Two bosons in a double well, in one dimension

Two bosons (ħ = m = 1) move in the continuum on the whole line, in the potential v(x) = −4 exp(−(x + 1)²) − 4.5 exp(−(x − 1)²). They have the Rydberg-dressed repulsion w(r) = 1/[1 + r⁶]. E is the lowest level, and E′ the second level.

Bounds, including those on v and orbital energies, are rounded outwards (lower ones down, upper ones up). Gaps come from the printed numbers.

Cutting the line at ±6 with Neumann conditions can only lower E, and v ≥ −0.001 outside. With one or two particles out there, their repulsion dropped and the rest bounded as below, the energy is at least −3.565 − 0.001 = −3.566 or −2 × 0.001 = −0.002. So a lower bound for |x| < 6 holds on the whole line, up to −3.566.

Inside the cuts, orbitals 1 to 4 have energies of at least −3.565, −2.885, −1.456, −0.421. Dropping w gives E ≥ −2 × 3.565 = −7.130.

A preliminary trial state gives E ≤ −6.61. Bazley's inequality w ≥ P[P(w + c)⁻¹P]⁻¹P − c holds for any projection P and shift c > 0. If P keeps the orbital products with energy under the cutoff −6.61 + c, all others stay at or above −6.61, and a finite matrix gives the bound. For the orbitals (1,1) alone, ⟨w⟩ ≈ 0.639 would become 1/0.8394 − 0.7 ≈ 0.491 at c = 0.7. The cutoff −5.91 keeps (1,1) and (1,2), where 1/(w + 0.7) ≈ [[0.839, −0.134], [−0.134, 0.842]]. From unrounded entries and orbital energies, H becomes [[−6.607, 0.195], [0.195, −5.931]], which gives −6.660. The best trial state's main configurations in the first eight orbitals have these uncertified weights.
orbitals | energy | in that matrix's lowest state | in the best trial state
(1,1) | −2 × 3.565 = −7.130 | 0.9335 | 0.8795
(1,2) | −3.565 − 2.885 = −6.450 | 0.0665 | 0.0651
(2,2) | −2 × 2.885 = −5.770 | left out | 0.0443
(1,3) | −3.565 − 1.456 = −5.021 | left out | 0.0093
(3,3) | −2 × 1.456 = −2.912 | left out | 0.0007
(2,3) | −2.885 − 1.456 = −4.341 | left out | 0.0005
(2,4) | −2.885 − 0.421 = −3.306 | left out | 0.0003
all others | – | under 0.0005 | 0.0003

Rayleigh–Ritz with walls at ±6 gives upper bounds, and gaps are relative to w's effect, 0.515.
c | cutoff | Neumann states | lower | upper | gap | time
0.7 | −5.91 | 2 | −6.66 | −6.52 | 27% | 20 ms
3 | −3.61 | 6 | −6.6174 | −6.6104 | 1.4% | 30 ms
5 | −1.61 | 20 | −6.6159 | −6.6145 | 0.27% | 30 ms
10 | 3.39 | 78 | −6.61534 | −6.61486 | 0.093% | 30 ms
30 | 23.39 | 320 | −6.615140 | −6.615127 | 0.0025% | 0.10 s
So −6.615140 ≤ E ≤ −6.615127. Removing one particle leaves one particle in [−3.56489, −3.56488], costing 3.050237 to 3.050260.

The same method encloses the other states.
state | bound without w (inside the cuts) | main orbitals and weight | lower | upper | minus E
second level | −6.450 | (1,2), 86% | −5.835042 | −5.835021 | [0.780085, 0.780119]
third level | −5.770 | (2,2), 88% | −5.213744 | −5.213720 | [1.401383, 1.401420]

Other repulsions give:
w | E | E′ − E
0.1/[1 + r⁶] | [−7.06699, −7.06698] | [0.68131, 0.68134]
0.25/[1 + r⁶] | [−6.97710, −6.97709] | [0.68545, 0.68547]
0.5/[1 + r⁶] | [−6.83977, −6.83975] | [0.70174, 0.70178]
1.5/[1 + r⁶] | [−6.45203, −6.45201] | [0.91823, 0.91830]